An off-centre donor in a parabolic wire and a parallel magnetic field

The confinement has ω_x = 0.5 and ω_y = 0.5, and B = 0.5 lies along z. In effective atomic units and without spin, H = ½(p + A)² + 0.125(x − 1)² + 0.125y² − 1/r, with A = (−0.25y, 0.25x, 0). Enclose E, the second level with even parity under z → −z, in the 3D continuum.

Bounds, including intermediate ones, are rounded outwards (lower ones down, upper ones up). Gaps and percentages come from the printed numbers.

Expanded, H = H₀ − 1/r with H₀ = ½p² + (5/32)ρ² − 0.25x + 0.25L_z + 0.125, where ρ² = x² + y². Its normal modes have Ω⁴ − 0.75Ω² + 0.0625 = 0, or Ω = 0.3090 and 0.8090, and motion along z is free. So its spectrum in the sector starts at E₀ ≈ 0.5590.

Giving 0.23p² to the attraction puts its level n = 2 at −0.125/0.46. Then H₀ − 0.23p² has Ω⁴ − 0.4625Ω² + 0.01129 = 0, or Ω = 0.1608 and 0.6608; and a classical minimum of −23/680, so it's at least 0.3769. Together, E ≥ 0.1051.

To prove E ≥ ε, show that H − ε has at most one negative eigenvalue. For a share t of the kinetic energy, write H − ε = [t(p² + λ²)/2 − 1/r] + W. The bracket is diagonal in the Sturmians, which are Coulomb functions with the common exponent λ and ⟨1/r⟩ = 1. Its entries are tλn − 1, with n = radial nodes + ℓ + 1, so only the first few are negative. If W ≥ 0, then W ≥ WP(PWP)⁻¹PW for any projector P (Aronszajn), and with P on a few Sturmians that leaves a finite matrix.

Now P takes all Sturmians with n ≤ N. The upper bound is Rayleigh–Ritz's in the same shells, with its own λ, and both are checked in interval arithmetic.
N | functions | λ | t | lower | upper | gap/binding | seconds, given λ
2 | 4 | 1.4 | 0.28 | 0.18 | 0.62 | 2.2 | 0.02
3 | 10 | 1.4 | 0.24 | 0.24 | 0.49 | 1.2 | 0.02
5 | 35 | 1.4 | 0.19 | 0.309 | 0.394 | 0.42 | 0.02
7 | 84 | 1.4 | 0.164 | 0.342 | 0.370 | 0.14 | 0.08
10 | 220 | 2 | 0.087 | 0.3543 | 0.3608 | 0.032 | 0.2
14 | 560 | 2 | 0.086 | 0.35767 | 0.35866 | 0.0049 | 1
With E₀ ≈ 0.559017, the binding energy obeys 0.20035 ≤ E₀ − E ≤ 0.20135, and relative gaps use its lower end. The earlier lower bound falls short of the best upper one by 127% (shared kinetic energy).

Keeping only the lowest angular momenta, at N = 10 and the same λ, with t searched afresh:
max ℓ | its weight in ψ at N = 14 (uncertified) | lower | upper
0 | 0.1826 | none found | 1.030
1 | 0.4406 | 0.13 | 0.52
2 | 0.2010 | 0.24 | 0.430
3 | 0.0919 | 0.291 | 0.393
4 | 0.0424 | 0.331 | 0.380

The best Ritz function's moments (uncertified) are ⟨1/r⟩ ≈ 0.508, ⟨x²⟩ ≈ 2.38, ⟨y²⟩ ≈ 1.12, ⟨z²⟩ ≈ 7.19, ⟨x⟩ ≈ 1.06 and ⟨L_z⟩ ≈ −0.832.

Other levels, bounded the same way:
sector | level | lower | upper | level − E ≥ | ≤
odd in z | 1 | 0.3165 | 0.3177 | −0.0422 | −0.0399
even in z | 1 | −0.21033 | −0.21026 | −0.56899 | −0.56793

Varying a factor on the confining frequencies:
factor | E₀ | binding at least | at most
0.3 | 0.2915 | 0.32362 | 0.32364
0.7 | 0.4301 | 0.25361 | 0.25378
1 | 0.5590 | 0.2003 | 0.2014